Heat-bath dynamics of the 3-state Potts chain

Each site of an infinite chain has one of the colours a, b, c. A configuration's weight has a factor 1/4 for each pair of equal neighbours. At rate 1 each site is redrawn given all the others. Bound the generator's gap Δ in equilibrium.

All bounds are rounded outwards (lower ones down, upper ones up). The percentage width comes from the printed bounds, as does the percentage after “at least”, which is rounded down.

Minus the generator is H = Σhᵢ, with projectors hᵢ = 1 − (conditional average over site i). In each context, with a dot for that site, the odds of a:b:c are
1:16:16 in a·a
1:1:4 in a·b b·a
1:4:1 in a·c c·a
16:1:16 in b·b
4:1:1 in b·c c·b
16:16:1 in c·c

Path coupling gives Δ ≥ κ if a one-site difference between two copies always heals faster, by κ, than it spreads. The difference heals at rate 1, and spreads at the total variation by which it shifts a neighbour's law. When the site beyond is a, b, c, that is:
difference | either side | worst total
a/b | 7/22, 7/22, 1/2 | 1
a/c | 7/22, 1/2, 7/22 | 1
b/c | 1/2, 7/22, 7/22 | 1
So κ = 1 − 1 = 0, which fails.

H² is H plus anticommutators, and only nearby ones can be negative. They obey {hᵢ,hⱼ} ≥ −c(hᵢ + hⱼ), with c the largest canonical correlation below 1 between the two sites, given the rest. The leading cases, one for each nonzero value:
context | joint weights | c²
a··a | [[1,16,16], [16,16,64], [16,64,16]] | (484x − 9)(4x − 1) = 0, x = 1/4
a··b | [[1,1,4], [16,1,16], [16,4,4]] | 1936x² − 328x + 9 = 0, x = (41 + 4√37)/484
So c ≤ 1/2: H² ≥ (1 − 2c)H just fails.

The transfer matrix on a, b, c is [[1,4,4], [4,1,4], [4,4,1]]/4. From (4x + 3)²(4x − 9) = 0 its top eigenvalue is 9/4, with eigenvector (1, 1, 1). So P(aa) = 1/27, P(ab) = 4/27, P(ac) = 4/27, P(ba) = 4/27, P(bb) = 1/27, P(bc) = 4/27, P(ca) = 4/27, P(cb) = 4/27, P(cc) = 1/27.

Upper bounds. A test function Σₓe^(ikx)uₓ gives Δ ≤ f/S, its Dirichlet form over its variance, per site. Below, [w] is 1 where the string w occurs and 0 elsewhere. For u = [a] at k = π, f sums probability × rate × |change|² over one direction of each move that contributes: a(b→a)a 16/243 × 1/33 × 1; a(b→a)b 4/243 × 1/6 × 1; a(b→a)c 16/243 × 1/6 × 1; a(c→a)a 16/243 × 1/33 × 1; a(c→a)b 16/243 × 1/6 × 1; a(c→a)c 4/243 × 1/6 × 1; b(b→a)a 4/243 × 1/6 × 1; b(b→a)b 1/243 × 16/33 × 1; b(b→a)c 4/243 × 2/3 × 1; b(c→a)a 16/243 × 1/6 × 1; b(c→a)b 16/243 × 16/33 × 1; b(c→a)c 4/243 × 2/3 × 1; c(b→a)a 16/243 × 1/6 × 1; c(b→a)b 4/243 × 2/3 × 1; c(b→a)c 16/243 × 16/33 × 1; c(c→a)a 4/243 × 1/6 × 1; c(c→a)b 4/243 × 2/3 × 1; c(c→a)c 1/243 × 16/33 × 1. S is the Fourier sum of the covariances at all distances, and both come from unrounded values. The best few distinct bounds from each length of string, with k the best multiple of π/2 or π/3 for each u:
u | mean | covariance at distance 0, 1, … | k | S | f | Δ ≤
[a] | 1/3 | 2/9, −2/27, 2/81 | π | 4/9 | 152/891 | 38/99
[aa] | 1/27 | 26/729, 2/729, −2/2187 | π/2 | 136/3645 | 56/891 | 315/187
[ab] | 4/27 | 92/729, −16/729, 16/2187 | π | 140/729 | 1160/8019 | 58/77
[aba] | 16/243 | 0.0615, −256/59049, 512/59049 | π | 0.0962 | 0.109 | 1.14
[abc] | 16/243 | 0.0615, −256/59049, −256/59049 | 2π/3 | 0.0733 | 0.0901 | 1.23
Optimizing u on 2, 3, 4, 5 sites (6, 18, 54, 162 parameters, 0.1 s) gives Δ ≤ 38/99, 0.3754, 0.37516, 0.37515 at k = π.

Lower bounds. Let εₘ be the least nonzero level of m consecutive terms with the worst fixed boundary. Terms more than 1 apart commute, so their products are ≥ 0, and ‖h‖ ≤ 1. Squaring the block and adding its translates, as Knabe did, then gives Δ ≥ (mεₘ − 1)/(m − 1). Gosset and Mozgunov's weights j(m + 1 − j) on the terms give (35/32)(ε₅ − 1/7) at m = 5. A semidefinite program also finds a γ for which H² − γH splits into positive m-term pieces and positive distant products, so Δ ≥ γ.
m | largest matrix | εₘ ≥ | that boundary | Knabe | Gosset–Mozgunov | unknowns in the program | γ | seconds
2 | 9 | 1/2 | a…a | none | none | 27 | 0.263 | 0.04
3 | 27 | 0.4858 | a…b | 0.2287 | 0.258 | 324 | 0.361 | 0.1
4 | 81 | 0.4368 | a…a | 0.249 | 0.281 | 3159 | 0.37422 | 7
5 | 243 | 0.4263 | a…a | 0.282 | 0.310 | – | not run | 0.2

So 0.37422 ≤ Δ ≤ 0.37515, a width of 0.25% of the upper bound. The level ε₅ exceeds Δ by at least 13%.